A four-state model of the C2–F3 spin correlation in vinyl fluoride, bounded by hand

Vinyl fluoride, C₂H₃F, is the planar all-trans zigzag CH₂–CH–F, numbered 1 to 3 in that order. Its chain bonds lie in the yz plane at ±30° to +y, with the even atoms towards +z, and all its angles are 120°. It has C1–C2 = 1.33, C2–F3 = 1.33 and C–H = 1.09 Å. Take the Coulomb Hamiltonian Ĥ of 4 π electrons (20 more are frozen) in 3 orbitals: π₁² π₂² of Hartree–Fock (RHF) in cc-pVDZ, and the virtual π combination closest to the STO-3G space. A is the C2–F3 spin correlation, the scalar product of the π spins on the two atoms. Atomic orbitals are the valence STO-3G functions, projected on the active orbitals and Löwdin-orthogonalized.

Keep only the RHF determinant Φ and the normalized parts π₂² → π₃² of ĤΦ, π₁ → π₃ of AΦ and π₁ π₂ → π₃² of ĤΦ. In that order, rounding defines a finite model. With rows separated by semicolons, the energy above Φ's, in 0.01 Eh, is
H = [0, 13, 0, 4; 13, 70, −2, −4; 0, −2, 70, 13; 4, −4, 13, 111],
and A = −0.024 + 0.01B, with
B = [0, −4, 8, 6; −4, −3, 12, 10; 8, 12, −25, −22; 6, 10, −22, −15].
Enclose ⟨B⟩ in the lowest eigenvector ψ of H, whose eigenvalue is E₀. Bounds are rounded outwards.

The bounds on s² and 2sΔ, and the second proof's energy U, are rounded up before they are used. Widths and the percentage come from the printed numbers.

Without its first row and column, H has Gershgorin discs that start at 70 − 2 − 4 = 64, 70 − 2 − 13 = 55 and 111 − 4 − 13 = 94. By interlacing, its second eigenvalue is at least β = 55. The discs of B give −67 ≤ B ≤ 23. A trial vector with mean energy U and variance σ² is within an angle of ψ whose sine s obeys s² ≤ σ²/(σ² + (β − U)²). If B has mean b and variance Δ² in it, splitting ψ along and across it gives b − 2sΔ − s²(b + 67) ≤ ⟨B⟩ ≤ b + 2sΔ + s²(23 − b).

Φ itself has U = b = 0, σ² = 13² + 4² = 185 and Δ² = 4² + 8² + 6² = 116. So s² ≤ 185/(185 + 55²) ≈ 0.0577, 2sΔ ≤ 5.18, and ⟨B⟩ lies in [−10, 7].

First-order perturbation theory gives (1, −13/70, 0/70, −4/111), and 20 times that rounds to v = (20, −4, 0, −1). Then v·v = 417, Hv = (−56, −16, −5, −15) and Bv = (10, −78, 134, 95), so U = −1041/417 ≈ −2.49640, σ² = 3642/417 − U² ≈ 2.5018, b = 417/417 ≈ 1.000 and Δ² = 33165/417 − b² ≈ 78.53. So s² ≤ 2.5018/(2.5018 + 57.496²) ≈ 0.000757, 2sΔ ≤ 0.488, and ⟨B⟩ lies in [0.4, 1.6].

Correcting each entry but the first by its residual over H_ii − U gives (20, −4 + 26/72.5, 5/72.5, −1 + 17.5/113.5), and 5 times that rounds to v = (100, −18, 0, −4). Then v·v = 10340, Hv = (−250, 56, −16, 28) and Bv = (48, −386, 672, 480), so U = −26120/10340 ≈ −2.5261122, σ² = 66676/10340 − U² ≈ 0.067113, b = 9828/10340 ≈ 0.950 and Δ² = 833284/10340 − b² ≈ 79.68. So s² ≤ 0.067113/(0.067113 + 57.526²) ≈ 2.03×10⁻⁵, 2sΔ ≤ 0.0805, and ⟨B⟩ lies in [0.86, 1.04].

A second proof needs no gap. If H + λB − L is positive, its mean in ψ gives λ⟨B⟩ ≥ L − E₀ ≥ L − U, with U = −2.52611 from the last v. Each L is just under the lowest eigenvalue of H + λB, found numerically, at the best of 12 round λ of each sign. For λ = 0.02 and L = −2.50782 that matrix is [2.50782, 12.92, 0.16, 4.12; 12.92, 72.44782, −1.76, −3.8; 0.16, −1.76, 72.00782, 12.56; 4.12, −3.8, 12.56, 113.20782]. Eliminating from the last row up, exactly but shown rounded, leaves [2.35788, 13.058294, −0.297099; 13.058294, 72.320267, −1.338404; −0.297099, −1.338404, 70.614333], then [2.35663, 13.052663; 13.052663, 72.294899], and finally 2.35663 − 13.052663²/72.294899 ≈ 4×10⁻⁶. All pivots are positive, so ⟨B⟩ ≥ (−2.50782 + 2.52611)/0.02 = 0.9145.

For λ = −0.05 and L = −2.57787 that matrix is [2.57787, 13.2, −0.4, 3.7; 13.2, 72.72787, −2.6, −4.5; −0.4, −2.6, 73.82787, 14.1; 3.7, −4.5, 14.1, 114.32787]. Eliminating from the last row up, exactly but shown rounded, leaves [2.458127, 13.345634, −0.856319; 13.345634, 72.550748, −2.045017; −0.856319, −2.045017, 72.088924], then [2.447955, 13.321342; 13.321342, 72.492735], and finally 2.447955 − 13.321342²/72.492735 ≈ 1×10⁻⁵. All pivots are positive, so ⟨B⟩ ≤ (−2.57787 + 2.52611)/(−0.05) = 1.0352.

The second proof's interval is 1.5 times narrower than the first proof's best. Together they put ⟨B⟩ in [0.9145, 1.0352], and this model's ⟨A⟩ in [−0.014855, −0.013648]. Diagonalization (uncertified) gives E₀ = −2.52698, a second eigenvalue of 66.1 against β = 55, and ⟨B⟩ = 0.976, of whose size the width is 12%. With all ¹A′ states of these orbitals, ⟨A⟩ would be −0.017; the bounds cover neither the truncation nor the rounding.